Lower bounds from smaller clusters, for charges (+3, −2, −2, +3, −2) of masses (5, 5, 5, 3, 1) in a plane

Five point charges move in a continuous plane, with H = Σ pᵢ²/2mᵢ + Σᵢ<ⱼ qᵢqⱼ/rᵢⱼ and ħ = 1. Particles 1 to 5 have charges +3, −2, −2, +3, −2 and masses 5, 5, 5, 3, 1. E is the bottom of the spectrum, at zero total momentum, with identical particles symmetric in space. Labels such as 12 name groups of particles. Bound E by splitting H.

Bounds are rounded outwards (lower ones down, upper ones up), with each ν in the sums over pairs rounded down. Gaps, and percentages of them, come from the printed numbers.

If H is split into pieces, E is at least the sum of their ground energies. An attraction −g/r with kinetic energy νk²/2, where the momentum k is conjugate to the separation, has the ground energy −2g²/ν. An isolated pair has ν = 1/mᵢ + 1/mⱼ:
attracting pairs | g | ν | energy alone
12, 13 | 6 | 0.4 | −180
15 | 6 | 1.2 | −60
24, 34 | 6 | 8/15 | −135
45 | 6 | 4/3 | −54

Drop the repulsions (14, 23, 25, 35) and divide each particle's kinetic energy equally among its attractions. Rounded down, the pairs get ν₁₂ = ν₁₃ = 1/6; ν₁₅ = 17/30; ν₂₄ = ν₃₄ = 0.2111; ν₄₅ = 11/18, so E ≥ −2[2 × 36/(1/6) + 36/(17/30) + 2 × 36/0.2111 + 36/(11/18)] ≥ −1791.1. Better, particle 1 gives 0.5 to 12 and 0.5 to 13; 2 gives 0.67 to 12 and 0.33 to 24; 3 gives 0.67 to 13 and 0.33 to 34; 4 gives 0.5 to 24 and 0.5 to 34; 5 gives 0.5 to 15 and 0.5 to 45. Then ν₁₂ = ν₁₃ = 0.234; ν₁₅ = ν₄₅ = 0.5; ν₂₄ = ν₃₄ = 0.2326, and E ≥ −2[2 × 36/0.234 + 2 × 36/0.5 + 2 × 36/0.2326] ≥ −1522.5.

At zero total momentum p₁ can be eliminated, and any combination Σcₙpₙ with cⱼ − cᵢ = 1 (and c₁ = 0) is conjugate to the separation of i and j. A semidefinite program picks
k₁₂ = p₂ + 0.372p₃ + 0.557p₄ + 0.404p₅, ν₁₂ = 0.305
k₁₃ = 0.372p₂ + p₃ + 0.557p₄ + 0.404p₅, ν₁₃ = 0.305
k₁₅ = 0.092p₂ + 0.092p₃ + 0.137p₄ + p₅, ν₁₅ = 0.64
k₂₄ = −0.335p₂ + 0.141p₃ + 0.665p₄ + 0.152p₅, ν₂₄ = 0.35
k₃₄ = 0.141p₂ − 0.335p₃ + 0.665p₄ + 0.152p₅, ν₃₄ = 0.35
k₄₅ = −0.033p₂ − 0.033p₃ − 0.179p₄ + 0.821p₅, ν₄₅ = 0.656
To three decimals, Σνk² is 0.4p₂² + 0.4p₃² + 0.532p₄² + 1.198p₅² + 0.4p₂·p₃ + 0.4p₂·p₄ + 0.4p₂·p₅ + 0.4p₃·p₄ + 0.4p₃·p₅ + 0.399p₄·p₅, and twice the kinetic energy is 0.4p₂² + 0.4p₃² + 0.533p₄² + 1.2p₅² + 0.4p₂·p₃ + 0.4p₂·p₄ + 0.4p₂·p₅ + 0.4p₃·p₄ + 0.4p₃·p₅ + 0.4p₄·p₅. Unrounded, the latter minus the former is positive semidefinite. So E ≥ −2[2 × 36/0.305 + 36/0.64 + 2 × 36/0.35 + 36/0.656] ≥ −1105.9.

A triple can also keep part of a repulsion. Each takes a positive part of the kinetic form, which fixes its three ν (rounded here, with their shares of the isolated values; the rest of each is spent in triples that lack that pair). Its energy is at least inf (hφ)/φ for its Hamiltonian h and any φ > 0 (Barta). Here log φ is a polynomial of 255 terms in compactified distances, and Bernstein expansions verify the infimum. With optimized shares:
123: potential −1.98/r₁₂ − 1.98/r₁₃ + 2.64/r₂₃, with ν₁₂ = 0.1227 (31%), ν₁₃ = 0.1227 (31%), ν₂₃ = 0.0183 (4.6%). Its pair 12 alone would have −63.90, and the triple is above −65.88.
125 (and likewise 135): potential −1.02/r₁₂ − 2.58/r₁₅ + 1.96/r₂₅, with ν₁₂ = 0.06281 (16%), ν₁₅ = 0.33480 (28%), ν₂₅ = 0.16476 (14%). Its pair 15 alone would have −39.76, and the triple is above −40.31.
124 (and likewise 134): potential −3/r₁₂ − 3.66/r₂₄ + 4.32/r₁₄, with ν₁₂ = 0.1865 (47%), ν₂₄ = 0.2622 (49%), ν₁₄ = 0.0478 (9.0%). Its pair 24 alone would have −102.2, and the triple is above −103.81.
234: potential −1.2/r₂₄ − 1.2/r₃₄ + 1.36/r₂₃, with ν₂₄ = 0.1026 (19%), ν₃₄ = 0.1026 (19%), ν₂₃ = 0.0065 (1.6%). Its pair 24 alone would have −28.07, and the triple is above −33.20.
245 (and likewise 345): potential −1.14/r₂₄ − 2.58/r₄₅ + 2.04/r₂₅, with ν₂₄ = 0.08644 (16%), ν₄₅ = 0.36035 (27%), ν₂₅ = 0.13469 (11%). Its pair 45 alone would have −36.94, and the triple is above −37.53.
145: potential −0.84/r₁₅ − 0.84/r₄₅ + 0.36/r₁₄, with ν₁₅ = 0.1973 (16%), ν₄₅ = 0.1996 (15%), ν₁₄ = 0.0025 (0.47%). Its pair 15 alone would have −7.153, and the triple is above −14.63.
So E ≥ −65.88 − 2 × 40.31 − 2 × 103.81 − 33.20 − 2 × 37.53 − 14.63 ≥ −477.1.

From above, 300 correlated Gaussians give E ≤ −364.4, in ball arithmetic. Relative to that energy:
pieces | E ≥ | gap | seconds
pairs, equal shares | −1791.1 | 392% | –
pairs, tuned shares | −1522.5 | 318% | –
pairs, mixed momenta | −1105.9 | 203% | 0.04
triples | −477.1 | 31% | 270
Thus −477.1 ≤ E ≤ −364.4, from the row for triples. Triples close 85% of the gap that pairs leave.

The rest is uncertified. The triples' own trial energies add up to −470.6, so up to about 5.8% of their gap comes from bounding them, and the rest from the splitting. With the repulsions dropped, the best triples would give about −1060. In the Gaussian state the repulsion is 171 (14), 98.0 (23) and 97.6 (25, 35), or 49% of the pairs' gap of 741.5. Each triple's mean in that state exceeds its bound. The last column is the loss, relative to |E|, of the best splitting without that triple and its copies.
triple | mean | excess, over all copies | loss without it
123 | −50.15 | 15.73 | 9.6%
125 (×2) | −29.87 | 20.88 | 6.8%
124 (×2) | −87.19 | 33.24 | 52%
234 | −19.58 | 13.62 | 2.5%
245 (×2) | −25.27 | 24.52 | 8.9%
145 | −10.07 | 4.56 | under 0.5%

The relaxations' optimal ⟨1/r⟩, beside the Gaussian state's:
pairs | coupling | pairs' optimum | triples' optimum | Gaussians
12, 13 | −6 | 78.7 | 44 | 44.4
14 | +9 | dropped | 14 | 19.0
15 | −6 | 37.5 | 20 | 13.9
23 | +4 | dropped | 16 | 24.5
24, 34 | −6 | 68.6 | 37 | 32.8
25, 35 | +4 | dropped | 9.2 | 12.2
45 | −6 | 36.6 | 20 | 14.3